Kambe's coupling scheme for a Heisenberg magnet on a graph of five sites and eight bonds

Site i has spin sᵢ and spin vector Sᵢ (ħ = 1). Find the lowest eigenvalue E₀, and the fields h at which the magnetization jumps when −hΣᵢ Sᵢᶻ is added, for
  (a) H = 3S₁·S₂ + S₁·S₄ + S₁·S₅ + S₂·S₄ + S₂·S₅ + S₃·S₄ + S₃·S₅ + 5S₄·S₅, with all spins 3/2
  (b) H = 5S₁·S₂ + 2S₁·S₄ + 2S₁·S₅ + 2S₂·S₄ + 2S₂·S₅ + 2S₃·S₄ + 2S₃·S₅ + S₄·S₅, with spin 1 on sites 1, 2 and 3; 1/2 on sites 4 and 5
  (c) H = 2S₁·S₂ + S₁·S₄ + S₁·S₅ + S₂·S₄ + S₂·S₅ + S₃·S₄ + S₃·S₅ + 4S₄·S₅, with all spins 1/2
  (d) H = 4S₁·S₂ + S₁·S₄ + S₁·S₅ + S₂·S₄ + S₂·S₅ + S₃·S₄ + S₃·S₅ − 2S₄·S₅, with all spins 3/2

(a) Let A = S₁ + S₂, B = A + S₃, C = S₄ + S₅, S = B + C. Then
  H = 3S₁·S₂ + 5S₄·S₅ + B·C = (3/2)A² − (1/2)B² + 2C² + (1/2)S² − 30.
These squares commute, a group of spin p has the square p(p + 1), and only the triangle rule ties their spins. For each spin of each group, keep the least sum of the terms within it, with the spins of its two parts that reach it:
  For A, spin 0 gives 0; 1 gives 3; 2 gives 9; 3 gives 18
  For B, spin 1/2 from (1, 3/2) gives 3 − 3/8 = 21/8; 3/2 from (0, 3/2) gives −15/8; 5/2 from (1, 3/2) gives 3 − 35/8 = −11/8; 7/2 from (2, 3/2) gives 9 − 63/8 = 9/8; 9/2 from (3, 3/2) gives 18 − 99/8 = 45/8
  For C, spin 0 gives 0; 1 gives 4; 2 gives 12; 3 gives 24
  For S, spin 1/2 from (3/2, 1) gives −15/8 + 4 + 3/8 = 5/2; 3/2 from (3/2, 0) gives −15/8 + 15/8 = 0; 5/2 from (5/2, 0) gives −11/8 + 35/8 = 3; 7/2 from (7/2, 0) gives 9/8 + 63/8 = 9; 9/2 from (7/2, 1) gives 9/8 + 4 + 99/8 = 35/2; 11/2 from (9/2, 1) gives 45/8 + 4 + 143/8 = 55/2; 13/2 from (9/2, 2) gives 45/8 + 12 + 195/8 = 42; 15/2 from (9/2, 3) gives 45/8 + 24 + 255/8 = 123/2

So E₀ = −30, at total spin 3/2. Minimizing each square separately would give −42, 40% too low. The slopes of the lower convex hull of the last line are the fields: the magnetization jumps to 5/2 at h = 3, to 7/2 at h = 6, to 9/2 at h = 17/2, to 11/2 at h = 10, to 13/2 at h = 29/2 and to 15/2 at h = 39/2.

(b) With the same groups,
  H = 5S₁·S₂ + S₄·S₅ + 2B·C = (5/2)A² − B² − (1/2)C² + S² − 43/4.
The least partial sums are
  For A, spin 0 gives 0; 1 gives 5; 2 gives 15
  For B, spin 0 from (1, 1) gives 5; 1 from (0, 1) gives −2; 2 from (1, 1) gives 5 − 6 = −1; 3 from (2, 1) gives 15 − 12 = 3
  For C, spin 0 gives 0; 1 gives −1
  For S, spin 0 from (1, 1) gives −2 − 1 = −3; 1 from (1, 1) gives −2 − 1 + 2 = −1; 2 from (1, 1) gives −2 − 1 + 6 = 3; 3 from (2, 1) gives −1 − 1 + 12 = 10; 4 from (3, 1) gives 3 − 1 + 20 = 22

So E₀ = −3 − 43/4 = −55/4, at total spin 0. Minimizing each square separately would give −95/4, 73% too low. The magnetization jumps to 1 at h = 2, to 2 at h = 4, to 3 at h = 7 and to 4 at h = 12.

(c) With the same groups,
  H = 2S₁·S₂ + 4S₄·S₅ + B·C = A² − (1/2)B² + (3/2)C² + (1/2)S² − 9/2.
The least partial sums are
  For A, spin 0 gives 0; 1 gives 2
  For B, spin 1/2 from (0, 1/2) gives −3/8; 3/2 from (1, 1/2) gives 2 − 15/8 = 1/8
  For C, spin 0 gives 0; 1 gives 3
  For S, spin 1/2 from (1/2, 0) gives −3/8 + 3/8 = 0; 3/2 from (3/2, 0) gives 1/8 + 15/8 = 2; 5/2 from (3/2, 1) gives 1/8 + 3 + 35/8 = 15/2

So E₀ = −9/2, at total spin 1/2. Minimizing each square separately would give −6, 33% too low. The magnetization jumps to 3/2 at h = 2 and to 5/2 at h = 11/2.

(d) With the same groups,
  H = 4S₁·S₂ − 2S₄·S₅ + B·C = 2A² − (1/2)B² − (3/2)C² + (1/2)S² − 15/2.
The least partial sums are
  For A, spin 0 gives 0; 1 gives 4; 2 gives 12; 3 gives 24
  For B, spin 1/2 from (1, 3/2) gives 4 − 3/8 = 29/8; 3/2 from (0, 3/2) gives −15/8; 5/2 from (1, 3/2) gives 4 − 35/8 = −3/8; 7/2 from (2, 3/2) gives 12 − 63/8 = 33/8; 9/2 from (3, 3/2) gives 24 − 99/8 = 93/8
  For C, spin 0 gives 0; 1 gives −3; 2 gives −9; 3 gives −18
  For S, spin 1/2 from (5/2, 3) gives −3/8 − 18 + 3/8 = −18; 3/2 from (3/2, 3) gives −15/8 − 18 + 15/8 = −18; 5/2 from (3/2, 3) gives −15/8 − 18 + 35/8 = −31/2; 7/2 from (3/2, 3) gives −15/8 − 18 + 63/8 = −12; 9/2 from (3/2, 3) gives −15/8 − 18 + 99/8 = −15/2; 11/2 from (5/2, 3) gives −3/8 − 18 + 143/8 = −1/2; 13/2 from (7/2, 3) gives 33/8 − 18 + 195/8 = 21/2; 15/2 from (9/2, 3) gives 93/8 − 18 + 255/8 = 51/2

So E₀ = −18 − 15/2 = −51/2, at total spin 1/2 or 3/2. Minimizing each square separately would give −75/2, 47% too low. The magnetization jumps to 5/2 at h = 5/2, to 7/2 at h = 7/2, to 9/2 at h = 9/2, to 11/2 at h = 7, to 13/2 at h = 11 and to 15/2 at h = 15.